7 to 40 fermions held together by anharmonic springs in two dimensions

N identical fermions move in the two-dimensional continuum at zero total momentum, with H = Σpᵢ²/2m + Σv(rᵢⱼ) over all pairs and v(r) = r² + 0.1 r⁴. Units are ħ = m = 1. They have three spin states. Bound the bottom E of the spectrum when these hold 3 + 2 + 2, 4 + 4 + 3, 8 + 5 + 3 or 15 + 15 + 10 particles.

Bounds are rounded outwards (lower ones down, upper ones up), with each boson energy in the summary rounded up. Gaps come from the printed numbers.

Pairs. At zero total momentum H is the sum over pairs of ap² + v with a = 2/N (Hall–Post), so an even pair is above that operator's lowest even level, and an odd pair above its lowest odd one. Even pairs outnumber odd ones by at most Σ(column − row) over the Young diagram whose columns are the spin populations.
Stars. H is also half the sum, over each choice of a central particle, of the others moving independently around it in ap² + v with a = 1/(N − 1) (Lévy-Leblond). They must fill its levels by Pauli's rule. Let Fₙ be the sum of the lowest n states; labels such as 1p count the levels within a partial wave. A spin state with n particles then contributes [(N − n)Fₙ + nFₙ₋₁]/2.
Upper bounds come from determinants of oscillator orbitals, the lowest being exp(−r²/2s), filled in the order x, y, xx, xy, …. With Q quanta, their internal kinetic energy is (Q + (N − 1))/2s, and their potential energy is a sum of Talmi integrals Iₖ, the means of v in the densities r²ᵏ exp(−r²/2s). As v is convex in r², any tangent α + λr² lies below it, and that solvable problem bounds E from the same side (envelope theory).

N = 3 + 2 + 2. At a = 2/7 the even and odd levels are at least 1.120 and 2.287. The diagram gives 1, so at least 10 of the 21 pairs are odd, and E ≥ 11 × 1.120 + 10 × 2.287 ≥ 35.19. At a = 1/6 the lowest states are at or above 0.847 (1s) and 1.722 (1p ×2), so E ≥ 2 F₃ + 6.5 F₂ + 2 F₁ = 2 × 4.291 + 6.5 × 2.569 + 2 × 0.847 ≥ 26.97. The determinant has Q = 4 and ⟨H⟩ = 5/s + (39/4)I₀ + (17/2)I₁ + (11/4)I₂. At s = 0.236, I₀, I₁, … ≈ 0.5166, 1.078, 1.683, so ⟨H⟩ ≈ 21.19 + 18.83 and E ≤ 40.02. The tangent at r = 0.909 has α ≈ −0.06827 and λ ≈ 1.165, so E ≥ 21α + 10√(14λ) ≥ 38.95.

N = 4 + 4 + 3. At a = 2/11 the even and odd levels are at least 0.886 and 1.802. The diagram gives −5, so at least 30 of the 55 pairs are odd, and E ≥ 25 × 0.886 + 30 × 1.802 ≥ 76.21. At a = 1/10 the lowest states are at or above 0.651 (1s), 1.319 (1p ×2) and 2.004 (1d ×2), so E ≥ 7 F₄ + 8 F₃ + 1.5 F₂ = 7 × 5.293 + 8 × 3.289 + 1.5 × 1.970 ≥ 66.31. The determinant has Q = 10 and ⟨H⟩ = 10/s + (1257/64)I₀ + (403/16)I₁ + (75/32)I₂ + (99/16)I₃ + (105/64)I₄. At s = 0.189, I₀, I₁, … ≈ 0.40658, 0.84173, 1.3055, 1.7978, 2.3187, so ⟨H⟩ ≈ 52.910 + 47.174 and E ≤ 100.09. The tangent at r = 0.889 has α ≈ −0.06246 and λ ≈ 1.158, so E ≥ 55α + 20√(22λ) ≥ 97.51.

N = 8 + 5 + 3. At a = 1/8 the even and odd levels are at least 0.730 and 1.482. The diagram gives −30, so at least 75 of the 120 pairs are odd, and E ≥ 45 × 0.730 + 75 × 1.482 ≥ 144.0. At a = 1/15 the lowest states are at or above 0.529 (1s), 1.069 (1p ×2), 1.621 (1d ×2), 1.633 (2s) and 2.184 (1f ×2), so E ≥ 4 F₈ + 4 F₇ + 5.5 F₅ + 2.5 F₄ + 6.5 F₃ + 1.5 F₂ = 4 × 11.910 + 4 × 9.726 + 5.5 × 5.909 + 2.5 × 4.288 + 6.5 × 2.667 + 1.5 × 1.598 ≥ 149.4. The determinant has Q = 22 and ⟨H⟩ = 18.5/s + (999/32)I₀ + (3905/64)I₁ − (179/8)I₂ + (1859/32)I₃ − (807/32)I₄ + (1105/64)I₅. At s = 0.157, I₀, I₁, … ≈ 0.33372, 0.68716, 1.0603, 1.4532, 1.8658, 2.2981, so ⟨H⟩ ≈ 117.834 + 105.668 and E ≤ 223.6. The tangent at r = 0.9 has α ≈ −0.06561 and λ ≈ 1.162, so E ≥ 120α + 37√(32λ) ≥ 217.7.

N = 15 + 15 + 10. At a = 1/20 the even and odd levels are at least 0.4567 and 0.9225. The diagram gives −220, so at least 500 of the 780 pairs are odd, and E ≥ 280 × 0.4567 + 500 × 0.9225 ≥ 589.1. At a = 1/39 the lowest states are at or above 0.3252 (1s), 0.6551 (1p ×2), 0.9896 (1d ×2), 0.9943 (2s), 1.3286 (1f ×2), 1.3376 (2p ×2), 1.6717 (1g ×2), 1.6849 (2d ×2) and 1.6893 (3s), so E ≥ 25 F₁₅ + 15 F₁₄ + 15 F₁₀ + 5 F₉ = 25 × 18.3438 + 15 × 16.6545 + 15 × 9.9413 + 5 × 8.6037 ≥ 900.5. The determinant has Q = 100 and ⟨H⟩ = 69.5/s + ⟨V⟩. At s = 0.1, ⟨H⟩ ≈ 695.00 + 625.04 and E ≤ 1320.1. The tangent at r = 0.863 has α ≈ −0.05547 and λ ≈ 1.149, so E ≥ 780α + 139√(80λ) ≥ 1289.3.

Summary. The first bound puts every pair in the even level. The gap is between the best lower bound and the upper one, relative to the trial state's kinetic energy.
N | no Pauli rule | parity | stars | envelope | upper bound | gap
3 + 2 + 2 | 23.52 | 35.19 | 26.97 | 38.95 | 40.02 | 5.0% (envelope)
4 + 4 + 3 | 48.73 | 76.21 | 66.31 | 97.51 | 100.09 | 4.9% (envelope)
8 + 5 + 3 | 87.6 | 144.0 | 149.4 | 217.7 | 223.6 | 5.0% (envelope)
15 + 15 + 10 | 356.2 | 589.1 | 900.5 | 1289.3 | 1320.1 | 4.4% (envelope)
Subtracting the energy of a Gaussian state of as many bosons proves that antisymmetry costs at least 38.95 − 23.55 = 15.40 for N = 7, 97.51 − 48.76 = 48.75 for N = 11, 217.7 − 87.7 = 130.0 for N = 16 and 1289.3 − 356.4 = 932.9 for N = 40.